Second-order bounds on the quadrupole moment Θ_zz of GeBr⁺

GeBr⁺ has a bond of 2.22 Å, with z pointing from Ge to Br. Ĥ is the Coulomb Hamiltonian of 10 electrons (56 more are frozen) in 8 orbitals: 13σ² 14σ² 7π⁴ 15σ² of Hartree–Fock (RHF) in cc-pVTZ, and the 3 virtual combinations closest to the STO-3G space. Its rounded integrals define a finite-basis problem, not the continuum one. Energies are in Eh, with totals counted from E(RHF) = −4647.634 Eh. The Fock levels are 13σ −1.254 (87% on Br), 14σ −0.870 (65% on Ge), 7π −0.662 (91% on Br), 15σ −0.653 (55% on Ge), 8π −0.186 (91% on Ge) and 16σ 0.009 (67% on Ge). Percentages are uncertified weights of orbitals on atoms and, below, of vectors in excitations i → a of the RHF determinant (only the largest are listed).

ψ is the lowest of 328 ¹A₁ states (in C₂v), and A is the quadrupole moment Θ_zz, ½Σq(3z² − r²) over all charges q, about the centre of nuclear charge (in ea₀²). Operators are projected on these states. Enclose ⟨A⟩ in ψ with a width quadratic in the error of the trial states φ: configuration interaction truncated by excitation rank. A sharp floor under the second level may be used. Bounds are rounded outwards. Widths are taken from the printed bounds; other table entries, intermediate steps and diagnostics use unrounded values.

As exceptions, shares of the width and ratios quoted in the text come from the printed numbers. The bound s on the sine of φ's angle to ψ is rounded up.

The one-electron matrix of A has the rounded eigenvalues −12.08, −9.16, −4.11 (×2), −1.93 (×2), −1.16, −0.16, and the nuclei and frozen electrons add 47.41. Filling the unrounded ones from either end with 5 pairs gives A₋ = −15.4 ≤ A ≤ A₊ = 28.9. The second ¹A₁ level (88% 7π → 8π), rounded down, is β = 0.154. A verified Cholesky factorization of Ĥ − β plus a rank-one term proves that only ψ lies below it (this step needs the whole matrix, and is not timed below). Let E and a be the means in φ, r = (Ĥ − E)φ, σ = ‖r‖ and f = (A − a)φ. By Temple and Eckart, the sine of φ's angle to ψ is at most s = σ/√(σ² + (β − E)²).

For x ⊥ φ, subtracting [Ĥ, |x⟩⟨φ| − |φ⟩⟨x|] from A leaves ⟨A⟩ unchanged since ψ is an eigenstate (the hypervirial theorem). In φ, the mean becomes a′ = a − 2⟨r, x⟩ and the spread ρ = ‖f − Kx‖, where K is Ĥ − E projected off φ. Splitting ψ along and across φ then puts ⟨A⟩ between a′ ∓ 2sρ + s²(A∓ − a′ ∓ 2σ‖x‖), and solving Kx ≈ f removes the term linear in s.

CISDTQ has E = −0.0473 and σ = 0.01108, so s = 0.01108/√(0.01108² + 0.2013²) ≈ 0.0550. It has a = 5.750, ‖f‖ = 7.381 and ⟨r, f⟩ = 0.000331. On f, K has mean 0.62374 and root mean square 0.64624, so the best multiple is x = (0.62374/0.64624²) f = 1.49 f, with ρ = 7.381×√(1 − (0.62374/0.64624)²) ≈ 1.93. With x minimizing ρ among m vectors f, Kf, …:
m | ms | ρ | ‖x‖ | a′ | 2sρ | lower | upper
0 | – | 7.38 | 0 | 5.750 | 0.811 | 4.8 | 6.7
1 | 0.4 | 1.93 | 11.0 | 5.749 | 0.212 | 5.47 | 6.04
2 | 1 | 0.959 | 12.3 | 5.749 | 0.105 | 5.57 | 5.93
4 | 2 | 0.502 | 12.8 | 5.751 | 0.0551 | 5.63 | 5.88
8 | 3 | 0.130 | 13.2 | 5.750 | 0.0143 | 5.67 | 5.84
16 | 4 | 0.00162 | 13.3 | 5.750 | 0.000178 | 5.68 | 5.83

At m = 16 the bounds are 5.750 − 0.000178 − 0.00302×(21.15 + 0.29) and 5.750 + 0.000178 + 0.00302×(23.15 + 0.29). The two terms in ρ are then 0.24% of the width, against 85% at m = 0. The last x is 49% 14σ → 16σ, 30% 15σ → 16σ and 8.5% 7π → 8π, and its largest contributions to a′ − a are 0.00075 (7π³ 15σ² → 8π³ 16σ²), −0.00021 (14σ² 7π 15σ² → 8π³ 16σ²) and −0.00019 (14σ² 7π³ → 8π³ 16σ²).

Diagonalization gives 5.7503, from which these errors are counted. Each row uses the first m within 15% of its best width, and the last column divides its width by 0.675, the distance from RHF's 5.075 to the uncertified true 5.750 (A₋ or A₊ marks a bound no better than that):
φ | dimension | σ | s | error of a | of the last a′ | width at m = 0 | m used | lower | upper | relative width
RHF | 1 | 0.204 | 0.799 | −0.68 | 0.0053 | 44 | 2 | −14 | 27 | 61
CISD | 44 | 0.0741 | 0.351 | −0.043 | 0.0054 | 17 | 4 | 2.4 | 9.3 | 10
CISDT | 127 | 0.0402 | 0.197 | −0.020 | −0.0017 | 7.6 | 8 | 4.8 | 6.8 | 3.0
CISDTQ | 251 | 0.0111 | 0.0550 | −0.00041 | 4.1×10⁻⁵ | 1.9 | 16 | 5.68 | 5.83 | 0.22
CISDTQ5 | 309 | 0.00277 | 0.0138 | −8.0×10⁻⁵ | 2.7×10⁻⁶ | 0.42 | 16 | 5.7462 | 5.7548 | 0.013

From CISD to CISDTQ5, s falls 25-fold, the plain width 40-fold and the corrected one 800-fold. The RHF value, 5.07459, is first excluded by CISDTQ, and CISDTQ5 proves that correlation in this space raises ⟨A⟩ by 0.6716 to 0.6803 ea₀². ⟨A⟩ is positive, as CISD is the first to prove. Of the uncertified shift, 0.675, changes of occupation (chiefly 14σ −0.034, 7π −0.040, 15σ −0.047, 8π +0.093 and 16σ +0.031) supply 0.148. The other 0.527 is off-diagonal, A_pq times the density matrix, with its largest terms from 14σ–16σ (2×4.63×0.0196 ≈ 0.18), 7π–8π (4×0.630×0.0641 ≈ 0.16) and 15σ–16σ (2×2.32×0.0331 ≈ 0.15).

Changing Ge–Br from 2.22 Å, with new orbitals, CISDTQ5 gives:
Ge–Br | RHF | range | s | m | ρ | a′ | lower | upper
1.90 Å | 2.41 | [−15.3, 24.3] | 0.0092 | 16 | 0.00064 | 2.9736 | 2.9720 | 2.9755
2.60 Å | 8.24 | [−16.1, 34.1] | 0.015 | 16 | 0.0054 | 8.999 | 8.994 | 9.005
3.00 Å | 11.42 | [−17.4, 39.3] | 0.012 | 16 | 0.017 | 12.1288 | 12.1241 | 12.1332
3.60 Å | 15.95 | [−20.2, 47.4] | 0.015 | 32 | 6.0×10⁻⁵ | 16.177 | 16.169 | 16.184

So ⟨A⟩ rises at each step from 1.90 Å to 3.60 Å.